Partition function of an Ising ferromagnet on the complete bipartite graph K(3,6)

Spins σ = ±1 on sites a to i have H = −ΣJσσ′ over 18 bonds.
J = 1: ad, ae, af, ag, ah, ai, bd, be, bf, bg, bh, bi, cd, ce, cf, cg, ch, ci
Bound ln Z at kT = 3.

Bounds are rounded outwards (lower ones down, upper ones up), and the gaps between them come from the printed numbers.

As a trial state, keep only the tree af, ai, be, bf, bh, cd, cf, cg. Correlations multiply along it, with t = tanh(1/3) = 0.3215, so the other bonds' J⟨σσ⟩ are: ad via fc, t³; ae via fb, t³; ag via fc, t³; ah via fb, t³; bd via fc, t³; bg via fc, t³; bi via fa, t³; ce via fb, t³; ch via fb, t³; ci via fa, t³. Gibbs–Bogoliubov adds (10t³)/T to 9 ln 2 + 8 ln cosh(1/3), so ln Z ≥ 6.785. Retuning the tree's correlations gives 7.387, with cf moving most, to 0.96.

If a random tree contains each bond with probability ρ, then H is the mean of tree models with couplings J/ρ, and convexity bounds ln Z from above. With the three trees
ah, bd, bg, bh, cd, ce, cf, ci
ad, ae, be, bf, bi, cg, ch, ci
ad, af, ag, ai, be, bf, bh, cd
equally likely, ln Z ≤ 9 ln 2 + 4 ln cosh(1/2) + 4 ln cosh(1) ≤ 8.454. Over all 8,748 spanning trees, ρ is the effective resistance: 4/9 on every bond. That gives 8.305.

Any n sites can hold Σρ ≤ n − 1, and within that limit the best ρ evens out |J|/ρ. The densest part is the whole graph, with Σ|J| = 18 for eight tree bonds. So ln Z ≤ 9 ln 2 + 8 ln cosh(3/4) ≤ 8.305, whatever the signs.

Splitting Z by the relative signs of some spins merges them into one, which feels the sum of their fields. Each line bounds one branch's ln Z with its own best ρ, after any constant ΣJσσ′/T among the merged spins.
a = b: field 2d + 2e + 2f + 2g + 2h + 2i; 8 ln 2 + 7 ln cosh(6/7) ≤ 7.8523
a = −b: field 0; 8 ln 2 + 6 ln cosh(1/3) ≤ 5.8726
a = b = c: field 3d + 3e + 3f + 3g + 3h + 3i; 7 ln 2 + 6 ln cosh(1) ≤ 7.455
a = b = −c: field d + e + f + g + h + i; 7 ln 2 + 6 ln cosh(1/3) ≤ 5.180
a = −b = c: field d + e + f + g + h + i; 7 ln 2 + 6 ln cosh(1/3) ≤ 5.180
a = −b = −c: field −d − e − f − g − h − i; 7 ln 2 + 6 ln cosh(1/3) ≤ 5.180
The table sums Z over the branches, giving each its own retuned tree for the lower bound. The spins are picked greedily for the upper bound, in an untimed search. Gaps are relative to ln Z − 9 ln 2, which by enumeration is 1.485.
spins merged | ln Z ≥ | ln Z ≤ | gap | time
ab | 7.681 | 7.982 | 20% | 0.04 s
abc | 7.723 | 7.724 | 0.067% | <0.01 s

Of 45 rings of 4 bonds, none is frustrated. Enumeration gives the levels −18 (×2), −12 (×12), −6 (×36), −4 (×36), … and ln Z = 7.723. Bethe's choice ρ = 1 gives 7.220, which the bounds already show to be too low. At other temperatures, without branching, ln Z is bounded as follows.
T | tree ≥ | exact | reweighted ≤
12 | 6.26 | 6.30 | 6.38
6 | 6.35 | 6.52 | 6.79
3/2 | 12.78 | 12.81 | 13.09
3/4 | 24.69 | 24.70 | 24.72